Random springs in a harmonic zincblende lattice: the zero-point energy

Atoms of mass 1 (A) and 1/4 (B) on the infinite zincblende lattice (the diamond net, with A and B sites alternating) have one displacement x each. An A site (1/2 of all) has 4 neighbours, and a B site has 4 neighbours. A bond costs ½K(x_i − x_j)², with K = 1. Independently, with probability 1/3, each bond has its stiffness multiplied by 1/4.
Bound the quantum ground-state energy per atom, e, with ħ = 1.

Bounds and ranges, including those in percent, are rounded outwards (lower ends down, upper ends up). Gaps and other percentages come from the printed bounds.

Let ξ = 1 or 1/4 be the factor on a bond's stiffness, so that ξ_k = ⟨ξᵏ⟩ = 3/4, 11/16, 43/64, 171/256, 683/1024. With D the force-constant matrix in mass-weighted coordinates, e = ½ tr √D per atom. This is 1.44925 to 1.44933 if every ξ = 1, and 0.72462 to 0.72467 if every ξ = 1/4. It is jointly concave in the ξ's and, as a trace norm, jointly convex in their square roots. By Jensen's inequality, the uniform crystal with ξ = 3/4 gives e ≤ 1.2552, and that with ξ = 25/36 = ⟨√ξ⟩² gives e ≥ 1.2077. The latter is also the energy of two pure domains, up to rounding.

At most μ₀ = 1 mode per atom can have ω > 0. The moments μ_k = tr Dᵏ per atom are sums over closed walks on the springs. Staying on one has the weight K(1/m_i + 1/m_j), and stepping to another at the same atom ±K/m. Using one bond j times brings a factor ξ_j:
μ₁ = 10ξ₁ = 15/2
μ₂ = 50ξ₂ + 102ξ₁² = 367/4
μ₃ = 250ξ₃ + 1530ξ₁ξ₂ + 780ξ₁³ = 20575/16
μ₄ = 1250ξ₄ + 10200ξ₁ξ₃ + 6642ξ₂² + 22920ξ₁²ξ₂ + 3084ξ₁⁴ = 1213029/64
μ₅ = 6250ξ₅ + 63750ξ₁ξ₄ + 102300ξ₂ξ₃ + 189000ξ₁²ξ₃ + 250500ξ₁ξ₂² + 153000ξ₁³ξ₂ = 73718975/256

Now 2e sums ω over the modes, and μ_k sums ω²ᵏ. By Hölder's inequality, e ≤ ½√(μ₀μ₁) ≤ 1.3694 and e ≥ ½√(μ₁³/μ₂) ≥ 1.0721. Polynomials that are nonnegative for ω ≥ 0 and have no odd power beyond ω, summed over the modes, do better:
(ω − 1.5)²(ω − 4)²(ω² + 11ω + 36.25) = ω⁶ − 42.5ω⁴ + 841.5625ω² − 1996.5ω + 1305 ≥ 0, so 3993e ≤ 1305μ₀ + 841.5625μ₁ − 42.5μ₂ + μ₃, or e ≤ 1.2531.
ω(ω − 2)²(ω − 4)²(11ω³ + 132ω² + 556ω + 864) = 11ω⁸ − 456ω⁶ + 6576ω⁴ − 47360ω² + 55296ω ≥ 0, so 110592e ≥ 47360μ₁ − 6576μ₂ + 456μ₃ − 11μ₄, or e ≥ 1.1732.

Such polynomials with n double roots need the moments up to μ_2n, and the best roots are Gauss nodes. The moments are exact, from an expansion in the fluctuations of ξ with the listed number of terms.
n | μ_2n/μ_(2n−1) | terms | e ≥ | e ≤ | gap/upper bound | seconds from n − 1 to n
2 | 14.7 | 230 | 1.178 | 1.251 | 5.8% | 0.002
3 | 15.5 | 1846 | 1.2210 | 1.2411 | 1.6% | 0.005
4 | 16.1 | 14180 | 1.2289 | 1.2388 | 0.80% | 0.02
5 | 16.5 | 107372 | 1.2326 | 1.2376 | 0.40% | 0.2
6 | 16.8 | 804608 | 1.23469 | 1.23723 | 0.21% | 2
In all, 1.23469 ≤ e ≤ 1.23723.

The random mixture lies 2.2% to 2.5% above two pure domains. At other probabilities, with n = 5:
probability | μ₁ | μ₂ | e ≥ | e ≤ | excess over domains
0.1 | 9.25 | 132.58625 | 1.38602 | 1.38875 | 0.6% to 0.9%
0.25 | 8.125 | 105.62 | 1.2889 | 1.2931 | 1.6% to 2.0%
0.5 | 6.25 | 66.40625 | 1.1146 | 1.1213 | 2.5% to 3.2%
0.75 | 4.375 | 34.367 | 0.9247 | 0.9326 | 2.0% to 3.0%
0.9 | 3.25 | 18.58625 | 0.8047 | 0.8108 | 0.9% to 1.8%